Diffusion coefficient of a lattice gas whose particles have two internal states

Each site of an infinite chain is empty (0) or holds one particle, in state X or Y. Strings of adjacent sites change at these rates:
X0 ⇌ 0X: 1 both ways
X ⇌ Y: 1 forward, 3/2 back
XX ⇌ YY: 1 forward, 9/4 back
In equilibrium the sites are independent, and 0, X, Y have probabilities 1/6, 1/2, 1/3. Particles are conserved, so there is no gap: if nothing else is conserved, hydrodynamics predicts that a wave of small wave number k relaxes at the rate Dk². Bound the Green–Kubo coefficient D.

Bounds are rounded outwards (lower ones down, upper ones up). Percentages come from the printed bounds, and the one after “at least” is rounded down.

The density is 5/6, and the particle number's variance per site is χ = 5/36. By the Varadhan–Spohn formula, Dχ is the infimum of ΣPc(d + δG)². The sum is over the forward moves, of probability P, rate c and particle displacement d, and δG is the change in any weighted count G of local patterns. G = 0 gives Dχ ≤ (1/12) = 1/12, so D ≤ 3/5.

Upper bounds. Let N count a pattern, with * for any site. Scaling one count optimally removes b²/A, where b = ΣPc·d·δG and A = ΣPc·δG². For G = N(XY) − N(YX), the flux Pc splits by (d, δG), apart from (0, 0), as (0, −1): 5/48, (0, 1): 5/48, (1, 0): 1/27, (1, 1): 1/27, (1, 2): 1/108. The distinct gains from a pattern of up to 3 sites that contains no 0, alone or less its mirror image:
G | b | A | D ≤
N(XY) | 1/36 | 29/72 | 0.5863
N(XXY) | 1/72 | 11/36 | 0.5955
N(XYY) | 1/108 | 17/54 | 0.5981
N(XY) − N(YX) | 1/18 | 61/216 | 0.5214
N(XXY) − N(YXX) | 1/36 | 223/864 | 0.5785
N(XYY) − N(YYX) | 1/54 | 191/972 | 0.5875
Together, N(XY) − N(YX) and N(XYY) − N(YYX) have A = [[549,264], [264,382]]/1944 and b = (1/18, 1/54). The weights −A⁻¹b = (−0.227, 0.0625) remove b·A⁻¹b, and give D ≤ 0.5177.

Lower bounds. Take other reversible rates a, of either sign, on the same moves, such that forward minus backward rates in a window equal h(window less its last site) − h(window less its first). Then ΣPa·δG = 0 for every G, and Cauchy–Schwarz gives Dχ ≥ (ΣPad)²/Σ(Pa²/c).
With each rule padded to 2 sites (an odd extra site goes on the right), take a = 3 for X0→0X, 2 for XX→YX, 3 for XY→YY, −2 for XX→YY, and otherwise 0. Then h = 3[X], where brackets test a pattern. So Dχ ≥ (1/4)²/(17/4), and D ≥ 9/85.
With each rule padded to 3 sites (an odd extra site goes on the right), take a = 5 for X00→0X0, 5 for X0X→0XX, 5 for X0Y→0XY, 2 for 0XX→0YX, 2 for 0XY→0YY, −2 for XX0→XY0, −2 for YX0→YY0, and otherwise 0. Then h = 5[X*] − 2[XX] − 2[XY] + 3[YX] + 3[YY]. So Dχ ≥ (5/12)²/(95/36), and D ≥ 9/19.

Optimizing over all patterns, or all such rates, within a window:
sites | independent choices of a | D ≥ | D ≤ | seconds
2 | 1 | 0.1058 | 0.5214 | <0.01
3 | 3 | 0.4736 | 0.51701 | 0.01
4 | 10 | 0.5050 | 0.51675 | 0.09
5 | 28 | 0.5154 | 0.51674 | 0.9
6 | 87 | 0.51641 | – | 1

So 0.51641 ≤ D ≤ 0.51674, a width of 0.064% of the upper bound. The uncorrelated estimate G = 0 is too high by at least 16%. With the same rates at other densities (a on 5 sites, G on 4):
density | bound from G = 0 | D ≥ | D ≤
5/14 | 0.6000 | 0.5554 | 0.5563
5/8 | 0.6000 | 0.5309 | 0.5321
15/16 | 0.6000 | 0.5086 | 0.5100
45/46 | 0.6000 | 0.5060 | 0.5075